SU(4) electrons at fillings 1/2, 3/5 and 11/10 of bilayer graphene's N = 2 Landau level, near a stronger dielectric

Electrons with four degenerate flavours on the infinite plane are confined to bilayer graphene's N = 2 Landau level, with ν particles per flux quantum. Lengths are in magnetic lengths ℓ, and energies in e²/ℓ. A half-space with 3 times the host's permittivity begins at distance 0.8, which gives each unit charge an image −0.5. The pair potential is v(r) = 1/r − 0.5/√(r² + 2.56), with transform v̂(k) = 2π(1 − 0.5 exp(−1.6k))/k. The level's form factor is F = 1 − (1/2)x + (1/16)x², with x = k². We bound ε, the least interaction energy per particle less the uniform mean field, over all flavour states, in this projected model.

Bounds are rounded outwards: lower ones and their terms down, and upper ones (the trial states' energies) up. Gaps and percentages come from the printed numbers.

The guiding centres Rⱼ have a structure factor s = ⟨|Σⱼ exp(ik·Rⱼ)|²⟩/N ≥ 0, averaged over angles and without the mean density's peak. Write x = k² and [f] = ∫s f exp(−x/2) dx. A particle has on average aₘ = 2ν − 2(−1)ᵐ + [Lₘ] ≥ 0 partners of relative angular momentum m, with Laguerre's Lₘ(x). Swapping a pair's flavours gives −(−1)ᵐ, so the SU(4) generators' structure factor, also nonnegative, has moments [Lₘ]′ = 15/2 − (5/4)aₘ for even m and −15/2 + (3/4)aₘ for odd m. With U = (1 − (1/2)x + (1/16)x²)² v̂/(4π), ε = ε₀ + [U]/2, where ε₀ = −½∫U exp(−x/2) dx = −0.27727, rounded down. Since s ≥ 0, any W ≤ U has [W] ≤ [U], and any Y ≥ 0 has [Y] ≥ 0. A certificate is a W whose moment the constraints bound from below. Interval arithmetic proves each inequality for all x > 0.

ν = 1/2.
W = 0.001373L₁ + 0.004699L₂ + 0.004644L₄ + 0.002249L₆ + 0.001101L₇ = 0.014066 − 0.050548x + 0.089419x²/2 − 0.102091x³/6 + 0.076914x⁴/24 − 0.036615x⁵/120 + 0.009956x⁶/720 − 0.001101x⁷/5040 ≤ U

x | 0.5 | 1 | 2.1 | 3.3 | 5.3 | 6.3 | 10 | 15
U | 0.3476 | 0.1422 | 0.0167 | 0.0003 | 0.0024 | 0.0216 | 0.7979 | 7.376
W | −0.0020 | −0.0059 | −0.0015 | 0.0002 | 0.0024 | 0.0143 | 0.1426 | 2.608

So [W] = 0.018236 − 0.028132ν + 0.001373a₁ + 0.004699a₂ + 0.004644a₄ + 0.002249a₆ + 0.001101a₇, and ε ≥ −0.2773 + 0.0020 = −0.2753.

ν = 3/5.
W = −0.0000125L₀ + 0.00189L₂ + 0.00169L₄ + 0.002L₆ + 0.00067L₇ = 0.0062375 − 0.02723x + 0.0561x²/2 − 0.07021x³/6 + 0.05514x⁴/24 − 0.02607x⁵/120 + 0.00669x⁶/720 − 0.00067x⁷/5040 ≤ U
Y = 0.00001L₀ ≥ 0

x | 0.5 | 1 | 2.1 | 3.2 | 5.4 | 6.4 | 10 | 15
U | 0.3476 | 0.1422 | 0.0167 | 0.0004 | 0.0032 | 0.0254 | 0.7979 | 7.376
W | −0.0017 | −0.0026 | 0.0010 | 0.0004 | 0.0032 | 0.0153 | 0.0496 | 0.8771
Y | 0.00001 | 0.00001 | 0.00001 | 0.00001 | 0.00001 | 0.00001 | 0.00001 | 0.00001

So [W] − [Y]′ = 0.00972 − 0.012475ν + 0.00189a₂ + 0.00169a₄ + 0.002a₆ + 0.00067a₇, and ε ≥ −0.27727 + 0.00111 = −0.27616.

ν = 11/10. No short certificate was found that gains much.

Upper bounds come from Hartree–Fock states with full flavours and one partly filled. Uniform occupation f of a flavour gives its particles fε₀. Each crystal starts as named and is iterated towards self-consistency, which changes its pattern where marked.

State | ν = 1/2 | ν = 3/5 | ν = 11/10
uniform occupation | −0.138 | −0.1663 | −0.2545
stripes | −0.224 (period 4.2) | −0.2340 (period 4.3) | −0.2632 (period 6.4)
triangular Wigner crystal | −0.232 | −0.2441 (of holes) | −0.2654
triangular crystal of 2-particle bubbles | −0.227 | −0.2337 (of holes) | −0.2647 (relaxed to a honeycomb)
triangular crystal of 3-particle bubbles | −0.215 | −0.2176 (of holes) | –
triangular crystal of 4-particle bubbles | −0.201 | −0.2000 (of holes) | –

Optimized lower bounds follow, first from the pair constraints up to a given m, and last with one group of them left out.

Constraints | ν = 1/2 | ν = 3/5 | ν = 11/10 | Time
s ≥ 0 alone | −0.278 | −0.2773 | −0.2773 | –
m ≤ 1 | −0.278 | −0.2773 | −0.2773 | 0.04 s
m ≤ 3 | −0.278 | −0.2773 | −0.2773 | 0.05 s
m ≤ 5 | −0.278 | −0.2773 | −0.2773 | 0.05 s
m ≤ 7 | −0.276 | −0.2762 | −0.2773 | 0.09 s
m ≤ 11 | −0.276 | −0.2761 | −0.2773 | 0.1 s
m ≤ 15 | −0.276 | −0.2761 | −0.2773 | 0.2 s
m ≤ 19 | −0.276 | −0.2761 | −0.2773 | 0.2 s
m ≤ 18 without aₘ ≥ 0 | −0.278 | −0.2773 | −0.2773 | –
m ≤ 19 without the flavour channel | −0.276 | −0.2761 | −0.2773 | –

With gaps relative to the best trial energy:
At ν = 1/2, −0.2753 ≤ ε ≤ −0.232 (19%); at maximal polarization, the pair constraints of the one partly filled flavour give ε ≥ −0.275.
At ν = 3/5, −0.2761 ≤ ε ≤ −0.2441 (13%); at maximal polarization, the pair constraints of the one partly filled flavour give ε ≥ −0.2677.
At ν = 11/10, −0.2773 ≤ ε ≤ −0.2654 (4.5%); at maximal polarization, the pair constraints of the one partly filled flavour give ε ≥ −0.2658.

The first amplitudes at the relaxations' optima are uncertified, and 0 means under 0.0005. They're left out for ν = 11/10.

m | 0 | 1 | 2 | 3 | 4 | 5 | 6 | 7
pseudopotential Vₘ | 0.430 | 0.313 | 0.246 | 0.178 | 0.162 | 0.130 | 0.114 | 0.103
ν = 1/2: aₘ with pair constraints | 0.08 | 0 | 0 | 4.75 | 0 | 1.51 | 0 | 0
in the best trial state | 0 | 1.17 | 0 | 2.57 | 0 | 1.99 | 0 | 1.50
ν = 3/5: aₘ with pair constraints | 0.29 | 0.33 | 0 | 4.79 | 0 | 2.42 | 0 | 0
in the best trial state | 0 | 1.72 | 0 | 2.67 | 0 | 2.74 | 0 | 2.19